Nine strictly correlated dipoles in a power-law dot

In the continuous plane, nine dipoles have a density ρ ∝ (1 + r²/4)⁻⁵. Pairs at distance d repel with w = 1/d³. V is the least mean repulsion of any plan, a joint distribution of the 9 positions with density ρ.

Bounds on V are rounded outwards (lower ones down, upper ones up), and percentages come from the printed numbers unless stated otherwise.

A first bound uses only ∫r²ρ = 9·(4/3) = 12. As Σ_{i<j} d² = 9Σ|r_i|² − |Σr_i|², the mean d² of the 36 pairs is at most (1/4)·12 = 3, and since w is falling and convex in d², V is at least 36 times w at that d²: V ≥ 6.9.

Upper bounds. The mean number N(r) within r is 1, 2, … at r = 0.346, 0.509, 0.653, 0.796, 0.948, 1.12, 1.35, 1.71. Cut ρ into 1800 thin annuli of equal weight, deal them into 200 equally likely configurations, optimize each one's angles and rotate it at random. Placing dipoles at N(r) = t, 1 + t, 2 + t, … for 0 < t < 1 gives V ≤ 32.367, the zigzag t, 2 − t, 2 + t, 4 − t, 4 + t, … gives 30.992, and annealing the deal gives 30.485 (5 s).

Lower bounds. Suppose w ≥ g = u(r) + u(r′) + Σ_{l≤L} K_l(r, r′) cos lθ at all radii and mutual angles θ, where each kernel K_l is positive semidefinite. Summed over all pairs and self-pairs, its term is a sum of squared multipole moments, which average at least those of ρ (zero for l > 0). So V ≥ 8∫ρu + ½∬ρρK₀ − ½Σ∫ρK_l(r, r). A semidefinite program finds g in 18 radial splines, and interval arithmetic checks it everywhere, lowering it slightly where needed. Gaps to the best plan are relative to its repulsion:
L | unknowns | V ≥ | gap | time | g at r = r′ = 0.87
0 | 171 | 13.723 | 55% | 4 s | 0.190
1 | 342 | 24.118 | 21% | 10 s | 0.509 + 0.504 cos θ
2 | 513 | 28.628 | 6.1% | 13 s | 0.925 + 1.185 cos θ + 0.451 cos 2θ
3 | 684 | 30.260 | 0.74% | 14 s | 1.303 + 1.807 cos θ + 0.861 cos 2θ + 0.302 cos 3θ
4 | 855 | 30.435 | 0.16% | 19 s | 1.479 + 2.048 cos θ + 1.079 cos 2θ + 0.426 cos 3θ + 0.098 cos 4θ
6 | 1197 | 30.441 | 0.14% | 31 s | 1.471 + 2.033 cos θ + 1.070 cos 2θ + 0.420 cos 3θ + 0.096 cos 4θ + 0.001 cos 5θ + 0.002 cos 6θ

So 30.441 ≤ V ≤ 30.485. What follows is uncertified. In the best plan, multipole fluctuations account for 3% of the unrounded gap (l = 0), 6% (l = 1), 6% (l = 2) and 8% (l = 3). The rest is any other l, w − g on the plan's pairs, and discretization.

The bound's derivative approximates the Kantorovich potential v = δV/δρ; a trap −v would balance the repulsion. The last three columns are averages over the best plan, for a dipole at r and for the count within r:
r | N(r) | ρ | v − v(2.5) | outward force | distance to nearest neighbour | count's variance
0.15 | 0.20 | 2.8 | 23.2 | 12 | 0.67 | 0.16
0.26 | 0.58 | 2.6 | 21.6 | 18 | 0.66 | 0.24
0.43 | 1.49 | 2.3 | 17.9 | 24 | 0.66 | 0.28
0.56 | 2.35 | 2.0 | 14.7 | 24 | 0.67 | 0.41
0.68 | 3.19 | 1.7 | 11.9 | 22 | 0.70 | 0.21
0.81 | 4.10 | 1.3 | 9.30 | 19 | 0.74 | 0.39
0.94 | 4.95 | 1.1 | 7.11 | 15 | 0.79 | 0.55
1.1 | 5.87 | 0.76 | 5.03 | 11 | 0.86 | 0.15
1.3 | 6.80 | 0.49 | 3.22 | 7.3 | 0.97 | 0.52
1.5 | 7.49 | 0.31 | 2.03 | 4.7 | 1.1 | 0.54
2 | 8.44 | 0.090 | 0.562 | 1.7 | 1.5 | 0.25
2.5 | 8.79 | 0.026 | 0 | 0.70 | 1.9 | 0.17

How closely the rounded series for g follow w at r = r′ = 0.87 (rounded and not yet lowered, they can slightly exceed it):
θ | w | L = 1 | L = 2 | L = 4 | L = 6
15° | 85.361 | 0.996 | 2.460 | 4.742 | 4.707
30° | 10.949 | 0.945 | 2.177 | 3.743 | 3.716
45° | 3.387 | 0.865 | 1.763 | 2.528 | 2.515
60° | 1.519 | 0.761 | 1.292 | 1.489 | 1.487
75° | 0.841 | 0.639 | 0.841 | 0.822 | 0.823
90° | 0.537 | 0.509 | 0.474 | 0.498 | 0.495
105° | 0.380 | 0.379 | 0.228 | 0.365 | 0.362
120° | 0.292 | 0.257 | 0.107 | 0.293 | 0.293
150° | 0.211 | 0.073 | 0.124 | 0.196 | 0.196
180° | 0.190 | 0.005 | 0.191 | 0.182 | 0.185

Each program's dual is a relaxed pair distribution. In any plan 9 + 2⟨Σ_{i<j} cos lθ⟩ is a mean square, but these distributions need to keep it nonnegative only for l ≤ L:
l | L = 1 | L = 2 | L = 4 | L = 6 | plan
1 | 0.6 | 0.2 | 0.3 | 0.3 | 0.4
2 | −56 | 1.4 | 0.3 | 0.3 | 0.5
3 | 29 | −41 | 5 | 5 | 4
4 | 64 | 37 | 4 | 3 | 2.1
5 | −21 | 5 | 6 | 6 | 1.9
6 | −29 | 37 | 34 | 33 | 31

Some of the plan's configurations, as radii and angles from the outermost, with their repulsion before rounding:
2.4 at 0°, 1.6 at 150°, 1.5 at 79°, 0.85 at 260°, 0.81 at 326°, 0.68 at 192°, 0.65 at 36°, 0.55 at 115°, 0.11 at 286°: repulsion 29.6
2.2 at 0°, 1.5 at 137°, 1.3 at 69°, 0.96 at 250°, 0.87 at 315°, 0.71 at 185°, 0.58 at 22°, 0.48 at 108°, 0.19 at 268°: repulsion 30.4
1.8 at 0°, 1.6 at 130°, 1.2 at 64°, 1.1 at 245°, 0.86 at 309°, 0.78 at 182°, 0.51 at 16°, 0.46 at 110°, 0.24 at 251°: repulsion 30.8
1.9 at 0°, 1.4 at 126°, 1.1 at 242°, 1.1 at 61°, 0.94 at 306°, 0.76 at 181°, 0.51 at 8°, 0.40 at 107°, 0.29 at 255°: repulsion 31.0
1.7 at 0°, 1.4 at 123°, 1.2 at 241°, 1.0 at 60°, 0.92 at 303°, 0.83 at 180°, 0.45 at 5°, 0.40 at 113°, 0.33 at 246°: repulsion 31.2